A sum of squares for two coupled anharmonic coordinates

(a) A particle in two dimensions has H = −∇² + V with V = x⁴/2 + 2y⁴ + x² − xy/4 (ħ²/2m = 1). E₀ is its lowest energy. Enclose E₀ between a sum of squares and a Gaussian.
(b) As in (a), with V = 4x⁴ + 2y⁴ + x² − xy/4.
(c) As in (a), with V = 9x⁴ + 2y⁴ + x² − xy/4.

Bounds are rounded outwards (lower ones down, upper ones up). Gaps and percentages come from the rounded numbers as printed.

(a) For any real vector field W, H = ΣAᵢ†Aᵢ + U with Aᵢ = ∂ᵢ + Wᵢ and U = V + div W − |W|². So E₀ ≥ min U.

W = (5x/4, 5y/4) has div W = 5/2 and |W|² = 25x²/16 + 25y²/16, so
  U = x⁴/2 + 2y⁴ − 9x²/16 − xy/4 − 25y²/16 + 5/2
    = (1/2)(x² − y²/2 − 9/16)² + (15/8)(y² − 59/120)² + (1/2)(xy − 1/4)² + 1783/960
and E₀ ≥ 1783/960 > 1.85.

W = (5x/4 − y/20, 5y/4 − x/20) has div W = 5/2 and |W|² = 313x²/200 − xy/4 + 313y²/200, so
  U = x⁴/2 + 2y⁴ − 113x²/200 − 313y²/200 + 5/2
    = (1/2)(x² − 113/200)² + 2(y² − 169/400)² + y²/8 + 15867/8000
and E₀ ≥ 15867/8000 > 1.98.

Upper bound. Let ψ² be Gaussian with covariance C = [[α, κ], [κ, β]] and mean 0, so that its kinetic energy is tr C⁻¹/4. Here ⟨V⟩ = 3α²/2 + 6β² + α − κ/4. With α = 2/5, β = 3/10 and κ = 3/250, E₀ ≤ (3125/4994 + 6250/7491) + (6/25 + 27/50 + 2/5 − 3/1000) < 2.64.

So 1.98 ≤ E₀ ≤ 2.64, a gap of 26% of the zero-point energy (2.58). Numerically (uncertified) E₀ ≈ 2.577. On the same scale the lower bounds 1.85 and 1.98 miss it by 28% and 23%, and the upper by 2.4%.

(b) W = (3x/2, 3y/2) has div W = 3 and |W|² = 9x²/4 + 9y²/4, so
  U = 4x⁴ + 2y⁴ − 5x²/4 − xy/4 − 9y²/4 + 3
    = 4(x² − y²/8 − 5/32)² + (31/16)(y² − 77/124)² + (xy − 1/8)² + 4245/1984
and E₀ ≥ 4245/1984 > 2.139.

W = (5x/3, y) has div W = 8/3 and |W|² = 25x²/9 + y², so
  U = 4x⁴ + 2y⁴ − 16x²/9 − xy/4 − y² + 8/3
    = 4(x² − 73/288)² + 2(y² − 5/16)² + (1/4)(x − y/2)² + 3y²/16 + 45917/20736
and E₀ ≥ 45917/20736 > 2.214.

W = (7x/4 − y/20, 5y/4 − x/20) has div W = 3 and |W|² = 613x²/200 − 3xy/10 + 313y²/200, so
  U = 4x⁴ + 2y⁴ − 413x²/200 + xy/20 − 313y²/200 + 3
    = 4(x² − y²/32 − 413/1600)² + (511/256)(y² − 10429/25550)² + (1/4)(xy + 1/10)² + 122559/51100
and E₀ ≥ 122559/51100 > 2.398.

Upper bound. Here ⟨V⟩ = 12α² + 6β² + α − κ/4. With α = 1/5, β = 3/10 and κ = 1/250, E₀ ≤ (9375/7498 + 3125/3749) + (12/25 + 27/50 + 1/5 − 1/1000) < 3.303.

So 2.398 ≤ E₀ ≤ 3.303, a gap of 28% of the zero-point energy (3.24). Numerically (uncertified) E₀ ≈ 3.2386. On the same scale the lower bounds 2.139, 2.214 and 2.398 miss it by 34%, 32% and 26%, and the upper by 2.0%.

(c) W = (3x/2, 3y/2) has div W = 3 and |W|² = 9x²/4 + 9y²/4, so
  U = 9x⁴ + 2y⁴ − 5x²/4 − xy/4 − 9y²/4 + 3
    = 9(x² − y²/18 − 1/8)² + (71/36)(y² − 171/284)² + (xy − 1/8)² + x² + 9673/4544
and E₀ ≥ 9673/4544 > 2.12.

W = (2x, 4y/3) has div W = 10/3 and |W|² = 4x² + 16y²/9, so
  U = 9x⁴ + 2y⁴ − 3x² − xy/4 − 16y²/9 + 10/3
    = 9(x² − y²/36 − 13/72)² + (287/144)(y² − 269/574)² + (1/2)(xy − 1/4)² + x²/4 + 70835/27552
and E₀ ≥ 70835/27552 > 2.57.

W = (9x/4, 5y/4) has div W = 7/2 and |W|² = 81x²/16 + 25y²/16, so
  U = 9x⁴ + 2y⁴ − 65x²/16 − xy/4 − 25y²/16 + 7/2
    = 9(x² − y²/18 − 65/288)² + (71/36)(y² − 515/1136)² + (xy − 1/8)² + 2977/1136
and E₀ ≥ 2977/1136 > 2.62.

Upper bound. Here ⟨V⟩ = 27α² + 6β² + α − κ/4. With α = 1/6, β = 1/4 and κ = 0, E₀ ≤ (3/2 + 1) + (3/4 + 3/8 + 1/6) = 91/24 < 3.80.

So 2.62 ≤ E₀ ≤ 3.80, a gap of 32% of the zero-point energy (3.71). Numerically (uncertified) E₀ ≈ 3.712. On the same scale the lower bounds 2.12, 2.57 and 2.62 miss it by 43%, 31% and 29%, and the upper by 2.4%.